Temple's bound for LiHe₂H₃⁹⁺ as a piece of the body-centred cubic lattice

Nuclei 1–6, of charges 1, 2, 1, 1, 3, 2, are fixed at (0,1,0), (1,0,1), (2,1,0), (2,3,0), (3,0,1) and (3,2,1), in units of 0.8/√3. An electron in ℝ³, at distances r₁, …, r₆ from them, has H = −½Δ − 1/r₁ − 2/r₂ − 1/r₃ − 1/r₄ − 3/r₅ − 2/r₆ in atomic units. We enclose its ground energy E from a trial function's mean ⟨H⟩ and variance σ².

Bounds are rounded outwards (lower ones down, upper ones up), and gaps come from the printed numbers. Each basis's ⟨H⟩ and Eckart's numerator are rounded up, and ρ and Eckart's denominator down.

The point group Cs makes the sites within {1,4} and {2,6} equivalent. The distances, which the sums use unrounded, are
site | to 1 | to 2 | to 3 | to 4 | to 5 | to 6 | others' charge/distance, summed | ⟨H⟩ in its 1s orbital
1 | 0 | 0.8 | 0.924 | 1.31 | 1.53 | 1.53 | 7.61 | −6.36
2 | 0.8 | 0 | 0.8 | 1.53 | 0.924 | 1.31 | 7.93 | −9.40
3 | 0.924 | 0.8 | 0 | 0.924 | 0.8 | 0.8 | 10.9 | −7.58
5 | 1.53 | 0.924 | 0.8 | 1.53 | 0 | 0.924 | 6.89 | −11.3

The ground state has no node, so the group leaves it unchanged, and all trial functions below are invariant too. If ρ is at most the next level of that symmetry, then ⟨(H−E)(H−ρ)⟩ ≥ 0, so E ≥ ⟨H⟩ − σ²/(ρ − ⟨H⟩) once ⟨H⟩ < ρ. Birman–Schwinger with N Sturmian shells on each of the 6 sites and a bounded tail certifies these floors under the first three such levels:
N | lowest | second | third | time
2 | −14.7 | −11.7 | −9.00 | 30 ms
4 | −12.4 | −9.36 | −7.17 | 40 ms
6 | −12.2 | −9.07 | −7.08 | 0.1 s
8 | −12.1 | −9.00 | −7.07 | 0.5 s
10 | −12.08 | −8.968 | −7.062 | 2.2 s
So take ρ = −8.97.

As a first trial function u, add up
e^(−rᵢ²) + 3e^(−8rᵢ²) for i = 2,6;
2e^(−r₃²) + 3e^(−8r₃²);
e^(−r₅²) + 10e^(−8r₅²).
With T = −½Δ and V = T − H, normalized u has ⟨T⟩ = 2.92, ⟨V⟩ = 14.25, ‖Tu‖² = 37.4, 2⟨Tu,Vu⟩ = 135.8 and ⟨V²⟩ = 248.0. So ⟨H⟩ is in [−11.33, −11.32] and σ² = ‖Hu‖² − ⟨H⟩² ≈ 37.4 − 135.8 + 248.0 − 128.3, from unrounded integrals, is at most 21.3, which gives E ≥ −11.33 − 21.3/2.35 ≥ −20.4.

Now give each site Gaussians with exponents 0.2×2.5ʲ, j = 0–31 for s, 1–10 for p, 1–6 for d and 2–4 for f, and keep their combinations of that symmetry; the interval integrals take 19 s. Temple uses the Ritz vector, and Lehmann's bound is Temple's maximized over the basis, which grows in j or in angular momentum, whichever gives the smaller σ². The split is the percentage of σ² within 0.04 of a site, from 0.04 to 0.4, and beyond 0.4 (uncertified).
basis | size | ⟨H⟩ | σ² ≤ | split | Temple | Lehmann | its gap/(−E)
s, j≤3 | 16 | −11.59 | 18.1 | 35/52/13 | −18.5 | −15.9 | 36%
s, j≤6 | 28 | −11.90 | 13.6 | 76/17/7 | −16.6 | −14.3 | 20%
s, j≤10 | 44 | −11.91 | 4.14 | 59/18/23 | −13.4 | −13.0 | 9.0%
s, j≤15 | 64 | −11.916 | 2.01 | 15/37/48 | −12.60 | −12.49 | 4.8%
sp, j≤15 | 164 | −12.0513 | 0.314 | 76/10/14 | −12.154 | −12.121 | 0.58%
sp, j≤20 | 184 | −12.0513 | 0.102 | 25/32/43 | −12.085 | −12.081 | 0.25%
spd, j≤20 | 280 | −12.05409 | 0.0288 | 84/8/8 | −12.0635 | −12.0622 | 0.067%
spd, j≤25 | 300 | −12.05409 | 0.00742 | 38/32/30 | −12.0565 | −12.0561 | 0.017%
spdf, j≤25 | 366 | −12.054159 | 0.00304 | 83/9/8 | −12.05515 | −12.05506 | 0.0075%
spdf, j≤31 | 390 | −12.054159 | 0.000743 | 31/35/34 | −12.05440 | −12.05434 | 0.0015%
In the last row Temple's bound is 0.000743/3.08 ≈ 0.00024 under ⟨H⟩, and beats the Sturmian floor −12.08.

Raising the top exponent from 1.8×10⁹ to 4.3×10¹¹ divides σ² by 4.1 and lifts Temple's bound by 0.00075, while the unrounded ⟨H⟩ moves by less than 10⁻⁹. A missing cusp costs variance in proportion to (charge × ψ)² at the site. The best ψ has |ψ| = 0.13 at {1,4}, |ψ| = 0.74 at {2,6}, |ψ| = 0.75 at {3} and |ψ| = 2.4 at {5}, which, counting every site, predicts shares of <1%, 8%, 1% and 91%; within 0.04 of the sites, the row spd, j≤20 has <1%, 8%, 1% and 91%. In the row s, j≤6, Lehmann's vector cuts Temple's error, measured from −12.054159, 2.0-fold although only 70% of it is the wanted state; 26% is the last row's second Ritz state, at −8.94.

Leaving out some of the 390 functions moves the two unrounded bounds as follows:
left out | ⟨H⟩ rises by | Lehmann falls by
j>10 | 4.5×10⁻⁵ | 0.29
exponents up to 0.5 | 6.6×10⁻⁶ | 3.4×10⁻⁵
p | 0.0038 | 0.051
d | 0.0013 | 0.011
f | 6.5×10⁻⁵ | 0.00096
those on {1,4} | 0.00038 | 0.0021
those on {2,6} | 0.033 | 0.050
those on {3} | 0.0051 | 0.032
those on {5} | 0.24 | 0.12

With ρ = −11.7 from N = 2, Temple's last gap would be 0.0021 in place of 0.00024. Lehmann's method with two levels under ρ = −7.07 gives E ≥ −12.05428. Its floor for the second level of this symmetry, with the second Ritz value, puts that level in [−8.93660, −8.93639], which is [3.11755, 3.11789] above E. By Eckart's inequality, at most (⟨H⟩ − E)/(ρ − E) ≤ 0.00013/3.08 ≤ 4.3×10⁻⁵ of the last Ritz vector's squared norm lies outside the true state. Altogether −12.05428 ≤ E ≤ −12.054159.